Temple and Schur bounds for Cr₄ as a butterfly

All 4 sites are Cr³⁺ (s = 3/2). H = Σ J Sᵢ·Sⱼ over 5 bonds (model values, cm⁻¹):
J = 20 on 1–3, 2–3, 2–4
J = 15 on 1–4
J = 10 on 1–2
Bound E(S), the lowest energy of total spin S, and find the ground state's spin.

Bounds are rounded outwards (lower ones down, upper ones up), and the squared elements w and the terms of Schur's sum are rounded up. Errors and differences come from the printed numbers.

With S(…) summing spins, H is H₀ = 10 S₁·S₂ + 20 S(1,2)·S(3,4) plus V = −5 S₁·S₄. If S(1,2) and S(3,4) have spins a and b, H₀ has Kambe's levels ε = −5 a(a+1) − 10 b(b+1) + 10 S(S+1) − 37.5. Also −5 S₁·S₄ ≥ −5×(3/2)×(3/2) = −11.25.

By Weyl, a sector's nth level is at least its nth ε − 11.25; ρ is this bound for n = 2. Its first Kambe state has ⟨H⟩ = η ≥ E, where each bond of V adds J × projection factors × the dot product of the groups it joins. V's squared elements w to other states follow from 6j symbols, and only nonzero ones are listed. Temple gives E ≥ η − Σw/(ρ − η) if η < ρ. The Schur complement gives E ≥ L if L < ρ and Σ w/(ε − 11.25 − L) ≤ η − L.

S = 0, 4 multiplets: (a, b) = (3, 3) at ε = −217.5, (2, 2) at −127.5, (1, 1) at −67.5, (0, 0) at −37.5.
  η = −217.5 − 5×(1/2)×(1/2)×(−12) = −202.5, and ρ = −138.75.
  To (2, 2) at −127.5: w = 5²×63/80 < 19.69
  Temple: E ≥ −202.5 − 19.69/63.75 ≥ −202.809.
  Schur: L = −202.808 works, as 19.69/64.058 ≤ 0.3074 ≤ 0.308.

S = 1, 9 multiplets: (a, b) = (3, 3) at ε = −197.5, (2, 3) at −167.5, (3, 2) at −137.5, (2, 2) at −107.5, …
  η = −197.5 − 5×(1/2)×(1/2)×(−11) = −183.75, and ρ = −178.75.
  To (2, 3) at −167.5: w = 5²×1/4 = 6.25
  To (3, 2) at −137.5: w = 5²×1/4 = 6.25
  To (2, 2) at −107.5: w = 5²×7/10 = 17.5
  Temple: E ≥ −183.75 − 30/5 ≥ −189.750.
  Schur: L = −185.161 works, as 6.25/6.411 + 6.25/36.411 + 17.5/66.411 ≤ 0.9749 + 0.1717 + 0.2636 = 1.4102 ≤ 1.411.

Diagonalization certifies −202.739213 ≤ E(0) ≤ −202.739212. Errors from that upper end, relative to η − E ≈ −202.5 + 202.739212 = 0.239212, with Schur and Ritz keeping the lowest Kambe states exactly:
  Weyl: ≥ −228.75 (10874%)
  Temple: ≥ −202.809 (29%)
  1 state: ≥ −202.808 (29%), ≤ −202.5 (100%)
  2 states: ≥ −202.73935 (0.058%), ≤ −202.7379 (0.55%)
  3 states: ≥ −202.739213 (<0.01%), ≤ −202.739205 (<0.01%)

For other spins Weyl gives E(2) ≥ −168.75 from (3, 3), E(3) ≥ −108.75 from (3, 3), E(4) ≥ −28.75 from (3, 3), and no less for the rest. So S = 0 is lowest, by between −185.161 + 202.739212 = 17.578212 and −183.75 + 202.739213 = 18.989213 cm⁻¹.